Two electrons in an oblate quantum dot

Two electrons in a trap with frequencies 1, 1 and 1.5 have the relative Hamiltonian H = p² + ¼[x² + y² + 2.25z²] + λ/r on ℝ³, in oscillator units, with λ = 6. E₁ ≤ E₂ ≤ … are its triplet levels that are odd in z, with angular momentum 0 about that axis.

Bounds, including ρ, are rounded outwards (lower ones down, upper ones up). Gaps come from the printed numbers.

At λ = 0, the levels 1.5(i + ½) + (j + 1), with i odd and j = 0, 2, …, begin with 3.25 at (1, 0), 5.25 at (1, 2), 6.25 at (3, 0), 7.25 at (1, 4), 8.25 at (3, 2) and 9.25 at (1, 6). The tangent 6/r ≥ 9/2.53 − 3r²/2.53³ takes 0.7410 off each squared trap frequency, leaving modes 1.2284 and 0.5089. So E₁ ≥ 5.908 from 3.5573 + 1.5 × 1.2284 + 1 × 0.5089 and E₂ ≥ 6.926 from 3.5573 + 1.5 × 1.2284 + 3 × 0.5089.

Trial functions are rᵏ Y(l, m = 0) exp(−0.3r²), with θ the angle from the z axis and |l| ≤ k ≤ D. H sends rᵏ to [l(l + 1) − k(k + 1)]rᵏ⁻² + λrᵏ⁻¹ + (1.2k + 1.8)rᵏ + (−0.11 + 0.3125 cos²θ)rᵏ⁺², and between l = 1, 3 and 5, cos²θ has diagonal 3/5, 23/45, 59/117 and couplings √(12/175) and √(400/6237).

Levels rise with λ, and if Eₙ₊₁ ≥ ρ, a state with mean η < ρ and variance σ² proves Eₙ ≥ η − σ²/(ρ − η). So start from E₆ ≥ 9.25, and raise λ while the Ritz value of E₅ (D = 28) stays under that.
λ | Ritz values just below η | η − σ²/(ρ − η) | from here on
2.5 | 4.64, 6.33, 7.43, 8.19 | 9.1855 − (4.3×10⁻¹⁷)/(9.25 − 9.1855) | E₅ ≥ 9.185
5.1 | 5.90, 7.37, 8.55 | 9.1335 − (2.2×10⁻¹⁶)/(9.185 − 9.1335) | E₄ ≥ 9.133

At λ = 6, take ρ = 9.133. On the lowest three Ritz vectors, each negative eigenvalue μ of H − ρ against (H − ρ)² gives one of Lehmann's lower bounds ρ + 1/μ, from E₃ down. E₁'s gap is relative to its Coulomb shift 3.05.
D | functions | E₃ | E₂ | E₁ | σ² for E₁ | gap | time
4 | 6 | [7.53, 9.06] | [6.28, 7.97] | [3.47, 6.32] | 0.057 | 93% | 7 ms
6 | 12 | [8.67, 8.93] | [7.676, 7.746] | [6.2959, 6.2978] | 0.0048 | 0.062% | 9 ms
8 | 20 | [8.891, 8.911] | [7.7169, 7.7232] | [6.296825, 6.296907] | 0.00023 | 0.0027% | 10 ms
12 | 42 | [8.909800, 8.909869] | [7.721814, 7.721828] | [6.296878360, 6.296878438] | 2.2×10⁻⁷ | 2.6×10⁻⁶% | 20 ms
For E₁ alone, ρ = 6.926 would have served too. E₁'s trial state has weights 0.8847, 0.1102, 0.0050, 0.0001 in l = 1, 3, 5, 7, and under 0.0001 in each other l.